A two-dimensional donor in a disc with a magnetic field and a Neumann wall: Temple and Lehmann bounds

In effective atomic units, H = ½(−i∇ + A)² − 1/r acts in the 2D continuum region r < 3, with ∂ψ/∂r = 0 at r = 3. The vector potential A_φ = 0.125r describes a uniform field B = 0.25. States go as e^(imφ). Enclose E, the second level with m = −1. Levels are counted within that sector.

Bounds, including intermediate ones, are rounded outwards (lower ones down, upper ones up). Gaps and percentages come from the printed numbers.

If E < ρ ≤ E₃, the third level, then (H − E)(H − ρ) ≥ 0. That gives Temple's E ≥ ⟨H⟩ − variance/(ρ − ⟨H⟩) whenever ⟨H⟩ < ρ. Here ½(m/r + A_φ)² = 0.5/r² − 0.125 + 0.0078125r². A polynomial with two nodes whose local energy Hψ/ψ is proved to exceed 2.98 shows that E₃ does too. Rounding down, take ρ = 2.9.

Put r = 3x and write the radial function as r f(x). On 0 < x < 1,
  Hf = [−64x f″ − 192f′ − (384 + 144x − 81x³)f]/(1152x).
The measure is x³ dx, and f needs f′(1) = −f(1). The first three basis functions are
  f₁ = 2 − x,  Hf₁ = −(1/2)/x + 1/12 + (1/8)x + (9/64)x² − (9/128)x³
  f₂ = 3x − 2x²,  Hf₂ = −(1/2)/x − 1/9 + (7/24)x + (1/4)x² + (27/128)x³ − (9/64)x⁴
  f₃ = 4x² − 3x³,  Hf₃ = −16/9 + (7/6)x + ½x² + (3/8)x³ + (9/32)x⁴ − (27/128)x⁵
i, j | ⟨fᵢ, fⱼ⟩ | ⟨fᵢ, Hfⱼ⟩ | ⟨Hfᵢ, Hfⱼ⟩
1, 1 | 11/30 | −14911/107520 | 109927/1720320
1, 2 | 67/210 | −7201/64512 | 19743719/340623360
2, 2 | 2/7 | −16259/193536 | ≈0.0566093989
1, 3 | 47/168 | −1489/16128 | 34876243/681246720
2, 3 | 43/168 | −34555/532224 | ≈0.0542845456
3, 3 | 7/30 | −47675/1064448 | 14784125/241532928

The 2×2 secular equation ε² − 0.268956ε − 0.272336 ≈ 0 has roots −0.40442 and 0.67339 (rounded up), so E ≤ 0.67339. Lehmann's vector, which maximizes the Temple bound, is near
  f = 11f₁ − 13f₂ = 22 − 50x + 26x²,
  Hf = 1/x + 85/36 − (29/12)x − (109/64)x² − (225/64)x³ + (117/64)x⁴,
with ⟨H⟩ = 228839/339840 ≈ 0.67337 and variance 0.05999. Subtracting 0.05999/2.227 ≈ 0.02694 gives E ≥ 0.6464.
The 3×3 secular equation ε³ − 3.33984ε² + 0.514355ε + 0.825138 ≈ 0 has roots −0.40569, 0.65895 and 3.0866 (rounded up), so E ≤ 0.65895. Lehmann's vector is near
  f = 20f₁ − 27f₂ + 4f₃ = 40 − 101x + 70x² − 12x³,
  Hf = (7/2)/x − 22/9 − (17/24)x − (31/16)x² − (717/128)x³ + (315/64)x⁴ − (27/32)x⁵,
with ⟨H⟩ ≈ 0.6606 and variance 0.02933. Subtracting 0.02933/2.239 ≈ 0.0131 gives E ≥ 0.6475.

More polynomials close the gap, which is given relative to Δ = E₃ − E ≈ 2.33:
functions | Ritz upper | Temple with Ritz's vector | Lehmann lower | gap/Δ | seconds
2 | 0.674 | 0.646 | 0.646 | 0.012 | 0.002
3 | 0.659 | 0.647 | 0.648 | 0.0047 | 0.004
4 | 0.65594 | 0.65538 | 0.65576 | 7.7e-5 | 0.004
5 | 0.655849 | 0.655826 | 0.655833 | 6.9e-6 | 0.006
7 | 0.6558469993 | 0.6558469912 | 0.6558469942 | 2.2e-9 | 0.01

At ρ = 2.9, raising the lower bound from 0.648 to 0.6558469942 closes 71% of the 3-function gap.

Local-energy bounds on the lowest level at five values of m:
m | lower | upper
1 | −0.1558 | −0.1557
0 | −1.9977 | −1.9976
−1 | −0.4058 | −0.4057
−2 | −0.1248 | −0.1247
−3 | 0.2408 | 0.2409
So E lies above the lowest levels of m = 1, 0, −1, −2 and −3.